Two-electron density-matrix bounds for H₂NAsH with its H1–N–As–H3 dihedral at 0°, (7e, 6o)

The model geometry is C1, with these bond lengths in Å: As–N 1.83; N–H1 1.01; N–H2 1.01; As–H3 1.53. Angles: H1–N–As 121°, H2–N–As 118°, H3–As–N 93°. Dihedrals: H1–N–As–H3 21°, H2–N–As–H3 169°. From there the two halves turn rigidly about As–N, until the dihedral H1–N–As–H3 is 0°. H is the Coulomb Hamiltonian of 7 electrons in the 6 natural orbitals of a doublet CASSCF/cc-pVDZ solution, with 18 inner orbitals kept full. This finite model is defined by its integrals in double precision, and its lower bounds say nothing about the continuum.

Orbitals (main atomic weights):
1: π(As–N); N 2p 78%, As 4p 16%
2: σ(As–N, As–H3); As 4p 47%, N 2p 24%
3: σ(As–N, As–H3); As 4p 34%, H3 1s 29%, N 2p 28%
4: π*(As–N); As 4p 84%, N 2p 14%
5: σ*(As–N, As–H3); As 4p 39%, H3 1s 23%, As 4s 14%
6: σ*(As–N, As–H3); As 4p 58%, H3 1s 22%

The determinant Φ with occupations |222100⟩ and unpaired spins up lies at −2290.3393 hartree. E is H's lowest doublet eigenvalue, in millihartree (mEh) from there, and −E will be called the correlation energy. How closely does each positivity condition bound E, and what does it forbid?

Energy bounds are rounded outwards (lower ones down, upper ones up). The gaps and percentages that follow come from the printed numbers, and are rounded down where marked ≥.

⟨H⟩ is linear in the one- and two-electron density matrices (the moments), so its minimum under conditions that every state obeys is a lower bound, here certified in interval arithmetic. The minimizing moments are called the optimum. With annihilators a, occupations n = a†a and their total N, ⟨B†B⟩ ≥ 0 for any linear combination B of monomials aa (D), a†a† (Q) or a†a (G). For aaa (T1) or a†aa (T2), the three-electron terms cancel in ⟨B†B + BB†⟩ ≥ 0. With S_z = S = 1/2, the sum rules are ⟨X(N↑ − 4)⟩ = ⟨X(N↓ − 3)⟩ = ⟨XS₊⟩ = 0 for X = 1 or a†a. They fix 6 ↑↑, 12 ↑↓ and 3 ↓↓ electron pairs, and 1, 6 and 3 hole pairs. The 948 distinct moments fill blocks of these sizes.
operators | size
D, Q, ΔS_z = 0 | 36
D, Q, ΔS_z = ±1 | 15
G, ΔS_z = 0 | 72
G, ΔS_z = ±1 | 36
T1, ΔS_z = ±1/2 | 90
T1, ΔS_z = ±3/2 | 20
T2, ΔS_z = ±1/2 | 306
T2, ΔS_z = ±3/2 | 90

H couples Φ by V = 133 mEh to a function with occupations |211111⟩ that lies Δ = 1596 above it, so those two alone reach about Δ/2 − √(V² + Δ²/4) = −11. Full CI (210 doublet functions) gives a state Ψ with the leading weights |222100⟩ 0.968, |211111⟩ 0.010, |220102⟩ 0.0040, |202120⟩ 0.0034, |220120⟩ 0.0032, |121201⟩ 0.0019 and occupations 1.992, 1.975, 1.970, 1.007, 0.029, 0.026. Ψ proves E ≤ −40.6733 and is numerically exact, so a lower bound's gap to that is its own slack. Among cheaper upper bounds, CISD (87 functions) gives −39.79, CISDT (172 functions) gives −40.11 and CISDTQ (207 functions) gives −40.6674, with excitations counted by orbital occupations.

In the ladder, Pauli caps each spin orbital at one electron. An eigenvalue is the least value of a condition's mean square over B with coefficients of norm 1, and the last column has those below −10⁻⁵ of the next two conditions, at each optimum.
conditions | E ≥ | gap | gap over −E | seconds | eigenvalues
D | −3106 | 3065.3267 | 7536% | 0.9 | Q −2.5, G −8.9
D+Pauli | −2134 | 2093.3267 | 5147% | 0.8 | Q −1.0, G −4.7
DQ | −83.9 | 43.2267 | 106% | 0.9 | G −0.20, T1 −0.086
DG | −43.22 | 2.5467 | 6.3% | 1.5 | Q −0.012, T1 −0.0094
DQG | −41.893 | 1.2197 | 3.0% | 1.6 | T1 −0.0021, T2 −0.0033
DQG+T1 | −40.925 | 0.2517 | 0.62% | 2.5 | T2 −0.00037
DQG+T2 | −40.6815 | 0.0082 | 0.020% | 14 | –
DQG+T1+T2 | −40.6815 | 0.0082 | 0.020% | 14 | –

D alone lets orbital 3 [σ(As–N, As–H3)] hold 3.00 electrons, and Pauli closes 32% of the D gap.

The D+Pauli optimum violates Q, for example on orbitals 2 [σ(As–N, As–H3)] and 4 [π*(As–N)]. For B = a†₂↑a†₄↑, B†B = (1−n₂↑)(1−n₄↑) = 1 − n₂↑ − n₄↑ + n₂↑n₄↑ has the rounded mean 0.000 in Ψ, but −0.629 in that optimum. In all, Q closes 98% of the D+Pauli gap. Imposing this inequality alone gives E ≥ −2130, or 0.2% of the gain from Q. All of Q on these 2 orbitals gives E ≥ −2115, or 0.9% of that gain.

The DQ optimum violates G, for example on orbitals 5, 6 [σ*(As–N, As–H3)]. Take B₁ = a†₆↑a₅↓ and B₂ = a†₅↑a₆↓.
rounded mean of | Ψ | DQ
B₁†B₁ = n₅↓(1−n₆↑) = n₅↓ − n₅↓n₆↑ | 0.008 | 0.001
B₂†B₂ = (1−n₅↑)n₆↓ = n₆↓ − n₅↑n₆↓ | 0.007 | 0.000
B₁†B₂ = a†₅↓a₆↑a†₅↑a₆↓ = −a†₅↑a†₅↓a₆↓a₆↑ | −0.006 | −0.016
In the last column B₂ has a mean square of about zero, which by Cauchy–Schwarz leaves no room for such a cross term. For B = B₁ + B₂, ⟨B†B⟩ = 0.001 + 0.000 − 2×0.016 = −0.031, against 0.003 in Ψ. In all, G closes 97% of the DQ gap. Imposing this 2×2 block alone gives E ≥ −83.0, or 2.1% of the gain from G. All of G on these 2 orbitals gives E ≥ −81.6, or 5.5% of that gain.

The DG optimum violates Q, for example on orbitals 2, 3 [σ(As–N, As–H3)] and 5, 6 [σ*(As–N, As–H3)]. Take B₁ = a†₃↑a†₆↑ and B₂ = a†₂↑a†₅↑.
rounded mean of | Ψ | DG
B₁†B₁ = (1−n₃↑)(1−n₆↑) = 1 − n₃↑ − n₆↑ + n₃↑n₆↑ | 0.0070 | 0.0033
B₂†B₂ = (1−n₂↑)(1−n₅↑) = 1 − n₂↑ − n₅↑ + n₂↑n₅↑ | 0.0049 | 0.0024
B₁†B₂ = a₆↑a₃↑a†₂↑a†₅↑ = a†₂↑a†₅↑a₆↑a₃↑ | 0.0058 | 0.0051
In the last column the cross term's size exceeds the Cauchy–Schwarz limit √(0.0033×0.0024) = 0.0028. For B = B₁ − B₂, ⟨B†B⟩ = 0.0033 + 0.0024 − 2×0.0051 = −0.0045, against 0.0003 in Ψ. In all, Q closes 52% of the DG gap. Imposing this 2×2 block alone gives E ≥ −43.20, or 1.5% of the gain from Q. All of Q on these 4 orbitals gives E ≥ −42.588, or 48% of that gain.

The DQG optimum violates T1, for example on orbitals 2, 3 [σ(As–N, As–H3)] and 5, 6 [σ*(As–N, As–H3)]. Take B₁ = a₆↓a₂↓a₂↑ and B₂ = a₅↓a₃↓a₂↑ (braces are anticommutators).
rounded mean of | Ψ | DQG
{B₁†, B₁} = n₂↑n₂↓n₆↓ + (1−n₂↑)(1−n₂↓)(1−n₆↓) = 1 − n₂↑ − n₂↓ − n₆↓ + n₂↑n₂↓ + n₂↑n₆↓ + n₂↓n₆↓ | 0.0085 | 0.0121
{B₂†, B₂} = n₂↑n₃↓n₅↓ + (1−n₂↑)(1−n₃↓)(1−n₅↓) | 0.0060 | 0.0026
{B₁†, B₂} = [n₂↑ + (1−n₂↑)]a†₂↓a†₆↓a₅↓a₃↓ = a†₂↓a†₆↓a₅↓a₃↓ | 0.0068 | 0.0070
In the last column the cross term's size exceeds the Cauchy–Schwarz limit √(0.0121×0.0026) = 0.0056. For B = B₁ − 2B₂, ⟨B†B + BB†⟩ = 0.0121 + 4×0.0026 − 4×0.0070 = −0.0055, against 0.0053 in Ψ. In all, T1 closes 79% of the DQG gap. Imposing this 2×2 block alone gives E ≥ −41.849, or 4.5% of the gain from T1. All of T1 on these 4 orbitals gives E ≥ −41.521, or 38% of that gain.

The DQG optimum violates T2, for example on orbitals 2, 3 [σ(As–N, As–H3)] and 5, 6 [σ*(As–N, As–H3)]. Take B₁ = a†₅↑a₆↓a₂↓ and B₂ = a†₅↑a₅↓a₃↓.
rounded mean of | Ψ | DQG
{B₁†, B₁} = n₂↓(1−n₅↑)n₆↓ + (1−n₂↓)n₅↑(1−n₆↓) = n₅↑ − n₂↓n₅↑ + n₂↓n₆↓ − n₅↑n₆↓ | 0.0088 | 0.0125
{B₂†, B₂} = n₃↓(1−n₅↑)n₅↓ + (1−n₃↓)n₅↑(1−n₅↓) | 0.0060 | 0.0029
{B₁†, B₂} = [(1−n₅↑) + n₅↑]a†₂↓a†₆↓a₅↓a₃↓ = a†₂↓a†₆↓a₅↓a₃↓ | 0.0068 | 0.0070
In the last column the cross term's size exceeds the Cauchy–Schwarz limit √(0.0125×0.0029) = 0.0060. For B = B₁ − 2B₂, ⟨B†B + BB†⟩ = 0.0125 + 4×0.0029 − 4×0.0070 = −0.0039, against 0.0056 in Ψ. In all, T2 closes 99.3% of the DQG gap. Imposing this 2×2 block alone gives E ≥ −41.869, or 2.0% of the gain from T2. All of T2 on these 4 orbitals gives E ≥ −41.407, or 40% of that gain.

T2 closes 97% of the DQG+T1 gap. Its eigenvalue −0.00037 at that optimum belongs to B = 0.38 a†₂↑a₃↓a₃↑ + 0.30 n₅↑a₂↓ − 0.30 a†₅↓a₆↓a₃↓ + 0.29 n₅↓a₂↓ − 0.26 a†₆↓a₅↓a₃↓ + …

The optima's moments, here and above, are uncertified. In this selection, n with no arrow counts both spins, and S is an orbital's spin.
rounded mean of | Ψ | DQG+T1+T2 | DQG+T1 | DQG | DQ
n₁ | 1.992 | 1.992 | 1.992 | 1.991 | 1.950
n₂ | 1.975 | 1.975 | 1.975 | 1.974 | 1.953
n₃ | 1.970 | 1.970 | 1.969 | 1.969 | 1.948
n₄ | 1.007 | 1.007 | 1.007 | 1.008 | 1.046
n₅ | 0.029 | 0.029 | 0.029 | 0.029 | 0.053
n₆ | 0.026 | 0.027 | 0.027 | 0.029 | 0.051
a†₆↑a†₆↓a₃↓a₃↑ | −0.063 | −0.063 | −0.064 | −0.077 | −0.116
a†₅↑a†₅↓a₂↓a₂↑ | −0.058 | −0.059 | −0.060 | −0.075 | −0.118
a†₅↑a†₅↓a₃↓a₃↑ | −0.056 | −0.056 | −0.056 | −0.055 | −0.082
S₂·S₃ | −0.008 | −0.008 | −0.008 | −0.005 | −0.014
S₅·S₆ | −0.008 | −0.008 | −0.007 | −0.005 | −0.012

So −40.6815 ≤ E ≤ −40.6733. CISD provably holds at least 39.79/41.893 ≥ 94.9% of the correlation energy by DQG, and 39.79/40.6815 ≥ 97.8% by DQG+T1+T2.